A moment hierarchy for spins 1 on a 25-site fragment of the honeycomb lattice

All 25 sites have spin s = 1. H = Σ J Sᵢ·Sⱼ over 30 bonds:
J = 1 on 1–2, 1–4, 2–5, 3–6, 4–7, 5–6, 5–8, 6–9, 7–8, 7–12, 8–13, 9–10, 9–14, 10–15, 11–12, 12–16, 13–14, 13–17, 14–18, 15–19, 16–17, 16–20, 17–21, 18–19, 18–22, 20–23, 21–22, 21–24, 22–25, 23–24
It has 8.5×10¹¹ states and 6 site symmetries. Enclose its ground-state energy E₀.

Bounds are rounded outwards (lower ones down, upper ones up). Gaps and percentages come from the printed bounds.

Luttinger–Tisza. As a matrix, J + diag(μ) ⪰ 0 for μ = 2 on {1,2,4,10,15,19,20,23,24}, 1 on {3,11,25} and 3 on {5…9,12,13,14,16,17,18,21,22}. Then H + ½Σ μSᵢ² is a sum of squares, and E₀ ≥ −½Σ μ s(s+1) = −½(9×2×2 + 3×1×2 + 13×3×2) ≥ −60.000. With s² instead, unentangled states have ⟨H⟩ ≥ −30.000.

Or split H into solvable pieces and their symmetry images, and add up the minima. S(A) sums the spins on the sites A:
  S₆·S(3,5,9) ≥ −1×(3 + 1) = −4; likewise S₁₂·S(7,11,16) and S₂₂·S(18,21,25)
  S₈·S(5,7,13) ≥ −1×(3 + 1) = −4; likewise S₁₄·S(9,13,18) and S₁₇·S(13,16,21)
  S₂·S(1,5) ≥ −1×(2 + 1) = −3; likewise S₄·S(1,7), S₁₀·S(9,15), S₁₉·S(15,18), S₂₀·S(16,23) and S₂₄·S(21,23)
So E₀ ≥ −3×4 − 3×4 − 6×3 = −42. Luttinger–Tisza's optimum would make S₆·S(3,5,9) ≈ −6.0, below its minimum.

Singlets on 2–5, 3–6, 4–7, 8–13, 9–10, 11–12, 14–18, 15–19, 16–17, 20–23, 21–24, 22–25 give E₀ ≤ −12×2 = −24.

Matrix-product states of spin 1 keeping 10, 30, 100 and 300 multiplets (16 s) certify E₀ ≤ −38.254, −38.565, −38.606 and −38.608. From below, minimize ⟨H⟩ over moments that obey ⟨O†O⟩ ≥ 0 for O in a growing span of operators, and two commutator conditions that any ground state meets. Quadratics are Sᵢ·Sⱼ, Sᵢ×Sⱼ and the symmetric traceless tensors SᵢᵃSⱼᵇ (also with i = j). Gaps are relative to the best trial energy, −38.608:
  the identity and the 25 spins, which is Luttinger–Tisza with the best μ (60 moments, <0.1 s): E₀ ≥ −60.000, gap 55%
  + quadratics on the 30 bonds (458 moments, 0.2 s): E₀ ≥ −39.973, gap 3.5%
  + quadratics on 78 pairs within distance 2 (1700 moments, 3 s): E₀ ≥ −39.395, gap 2.0%
  + ⟨[H, Sᵢ·Sⱼ×Sₖ]⟩ = 0 on connected sites (1700 moments, 3 s): E₀ ≥ −39.392, gap 2.0%
  + ⟨[O†, [H, O]]⟩ ≥ 0 on bonds (1700 moments, 3 s): no gain at this precision
So −1.5757 ≤ E₀/25 ≤ −1.5443. Entanglement gains at least −30 + 38.608 = 8.608, and the enclosure's width, 0.784, is 9.1% of that.

The quadratics gain 20.605 in reaching −39.395. That bound falls to −40.792 (7% of the gain lost) without Sᵢ·Sⱼ, falls to −48.457 (44% of the gain lost) without Sᵢ×Sⱼ and barely changes without the tensors.

Uncertified mean ⟨Sᵢ·Sⱼ⟩ in the last relaxation (trial state in brackets), for 54 of the 300 pairs:
  distance 1: −1.452 (−1.426) on 6 pairs like 1–2, −1.356 (−1.320) on 6 pairs like 2–5, −1.542 (−1.515) on 3 pairs like 3–6, −1.117 (−1.111) on 6 pairs like 5–6, −1.245 (−1.215) on 6 pairs like 5–8, −1.247 (−1.211) on 3 pairs like 8–13
  distance 2: 0.824 (0.837) on 6 pairs like 1–5
  distance 3: −0.626 (−0.630) on 6 pairs like 1–6
  distance 4: 0.666 (0.665) on 6 pairs like 1–3
  distance 5: −0.541 (−0.513) on 6 pairs like 1–10
The pieces' gap of 8.8% arises as the trial state's unrounded correlations give S₆·S(3,5,9) ≈ −3.74 against −4, S₈·S(5,7,13) ≈ −3.64 against −4 and S₂·S(1,5) ≈ −2.75 against −3.

With ⟨H⟩ at most the trial energy, quadratics and commutators certify that in any ground state ⟨Sᵢ·Sⱼ⟩, averaged over the 6 pairs like 5–6, is in [−1.297, −0.833], out of [−2, 1]. Likewise S(S+1) ≤ 21.2, so the total spin is at most 4. As no loop is frustrated, Lieb–Mattis does better, and gives exactly 1.